Fermions at fillings 1/3, 1/2 and 3/5 of the lowest Landau level, with V₁ = 1, V₃ = 0.2 and V₅ = 0.3

Spin-polarized fermions on the infinite plane are confined to the lowest Landau level, with ν particles per flux quantum. A pair with relative angular momentum m costs Vₘ, with V₁ = 1, V₃ = 0.2 and V₅ = 0.3, and all others zero. We bound e, the least energy per particle, in this projected model.

Bounds are rounded outwards: lower ones down, and upper ones (the trial states' energies) up. Gaps and percentages come from the printed numbers.

The guiding centres Rⱼ have a structure factor s = ⟨|Σⱼ exp(ik·Rⱼ)|²⟩/N ≥ 0, averaged over angles and without the mean density's peak. Write x = k² and [f] = ∫s f exp(−x/2) dx. A particle has on average aₘ = 2ν − 2(−1)ᵐ + [Lₘ] ≥ 0 partners of relative angular momentum m, with Laguerre's Lₘ(x). The statistics make aₘ = 0 for even m. Pairs of holes can't be negative in number either, so aₘ ≥ 8 − 4/ν for odd m. With U = L₁ + 0.2L₃ + 0.3L₅ = 3/2 − (31/10)x + (9/5)x² − (8/15)x³ + (1/16)x⁴ − (1/400)x⁵, e = ½ΣVₘaₘ = 1.5ν + 1.5 + [U]/2. Since s ≥ 0, any W ≤ U has [W] ≤ [U]. A certificate is a W whose moment the constraints bound from below. Interval arithmetic proves each inequality for all x > 0.

Those are the pair constraints. For three-fermion operators O, ⟨O†O + OO†⟩ ≥ 0 gives matrix conditions on the same unknowns. T2 is for a pair with odd m and a hole with angular momentum j about it, up to some m + j. Its diagonal is aₘ/4 + [ψ] ≥ 1, where ψ = 2(i!/(i + l)!) xˡ Lᵢ⁽ˡ⁾(x)² exp(−x/2), i = min(m, j) and l = |m − j|. T1 is for three particles, up to some total angular momentum, and starts with 3a₁ + a₃ ≥ 16 − 16/(3ν).

ν = 1/3.
W = −0.792L₀ + 0.498L₁ − 0.35L₂ − 0.135L₄ + 0.225L₅ − 0.036L₆ = −0.59 − 0.167x + 0.55x²/2 − 0.99x³/6 + 0.45x⁴/24 − 0.009x⁵/120 − 0.036x⁶/720 ≤ U

x | 0.5 | 1 | 2.1 | 4 | 6 | 10 | 16.2
U | 0.337 | −0.273 | −0.898 | −2.793 | −5.940 | −7.833 | −329
W | −0.624 | −0.628 | −0.899 | −2.900 | −5.948 | −9.760 | −329

So [W] = −4.072 + 1.18ν + 0.498a₁ + 0.225a₅, and e ≥ 2 − 2759/1500 = 241/1500.

ν = 1/2. Use T2 for m = 5 and j = 3, with ψ = (1/10)x²(10 − 10x + (5/2)x² − (1/6)x³)² exp(−x/2). The optimum with pair constraints alone violates it, with a₅/4 + [ψ] = 0.337.
W = −1.644L₀ + 0.036L₁ − 0.94L₂ + 0.012L₃ − 0.357L₄ + 0.036L₅ − 0.094L₆ + 0.144ψ = −2.951 + 3.62x − 4.096x²/2 + 2.936x³/6 − 1.587x⁴/24 + 0.528x⁵/120 − 0.094x⁶/720 + 0.144ψ ≤ U

x | 0.5 | 1 | 2.4 | 5 | 7 | 10 | 19
U | 0.337 | −0.273 | −1.070 | −4.417 | −6.888 | −7.833 | −1110
W | −1.508 | −0.904 | −1.073 | −4.420 | −9.691 | −33.59 | −1110

So [W] = −3.079 + 0.144(a₅/4 + [ψ] − 1) + 0.012(3a₁ + a₃ − 16/3), and e ≥ 2.25 − 1.5395 = 0.7105.

ν = 3/5. Take W = U.

So [W] = −22/9 + 0.4(a₁ − 4/3) + 0.3(a₅ − 4/3) + 0.2(3a₁ + a₃ − 64/9), and e ≥ 2.4 − 11/9 = 53/45.

Upper bounds come from Hartree–Fock states. Uniform occupation gives 2νΣVₘ, and each density wave adds its direct energy less its exchange. Laughlin's 1/p state has aₘ = 0 for m < p, so its energy is at most the largest that the constraints then allow. Each crystal starts as named and is iterated towards self-consistency, which changes its pattern where marked.

State | ν = 1/3 | ν = 1/2 | ν = 3/5
uniform occupation | 1.000 | 1.500 | 1.800
stripes | 0.632 (period 3.1) | 1.193 (period 3.1) | 1.563 (period 3.1)
triangular Wigner crystal | 0.593 | 1.144 | 1.541 (of holes)
triangular crystal of 2-particle bubbles | 0.717 | 1.207 (partly rearranged) | 1.603 (of holes)
triangular crystal of 3-particle bubbles | 0.882 | 1.190 (partly rearranged) | 1.671 (of holes)
Laughlin fluid | 0.702 (1/3) | – | –
domains of Laughlin's 1/3 and 2/3 | – | 1.468 | 1.723

Optimized lower bounds follow, first from the pair constraints up to a given m, and last with one group of them left out.

Constraints | ν = 1/3 | ν = 1/2 | ν = 3/5 | Time
m ≤ 5 | 0 | 0.524 | 1.118 | 0.03 s
m ≤ 7 | 0.162 | 0.683 | 1.207 | 0.03 s
m ≤ 11 | 0.166 | 0.694 | 1.208 | 0.05 s
m ≤ 15 | 0.176 | 0.695 | 1.216 | 0.06 s
m ≤ 19 | 0.177 | 0.695 | 1.218 | 0.09 s
pairs and T1 to 15 | 0.177 | 0.903 | 1.290 | 0.2 s
pairs and T2 to 4 | 0.177 | 0.695 | 1.218 | 0.1 s
pairs and T2 to 10 | 0.205 | 0.859 | 1.288 | 0.4 s
pairs and T1 to 15 and T2 to 16 | 0.262 | 0.944 | 1.348 | 1.3 s
m ≤ 19 without aₘ ≥ 0 | −0.073 | 0.695 | 1.218 | –
m ≤ 19 without hole pairs | – | – | 1.156 | –

With gaps relative to the best trial energy:
At ν = 1/3, 0.262 ≤ e ≤ 0.593 (56%); T1 and T2 close 20% of the gap that pairs leave.
At ν = 1/2, 0.944 ≤ e ≤ 1.144 (17%); T1 and T2 close 55% of the gap that pairs leave.
At ν = 3/5, 1.348 ≤ e ≤ 1.541 (13%); T1 and T2 close 40% of the gap that pairs leave.

The first amplitudes at the relaxations' optima are uncertified, and 0 means under 0.0005.

m | 1 | 3 | 5 | 7
ν = 1/3: aₘ with pair constraints | 0 | 1.77 | 0 | 5.28
with T1 and T2 | 0 | 2.51 | 0.07 | 1.46
in the best trial state | 0.28 | 1.40 | 2.07 | 1.52
ν = 1/2: aₘ with pair constraints | 0.38 | 4.44 | 0.42 | 0.60
with T1 and T2 | 0.76 | 3.25 | 1.60 | 1.36
in the best trial state | 1.17 | 2.58 | 1.99 | 1.50
ν = 3/5: aₘ with pair constraints | 1.33 | 3.52 | 1.33 | 3.22
with T1 and T2 | 1.48 | 3.32 | 1.84 | 2.07
in the best trial state | 1.72 | 2.68 | 2.74 | 2.19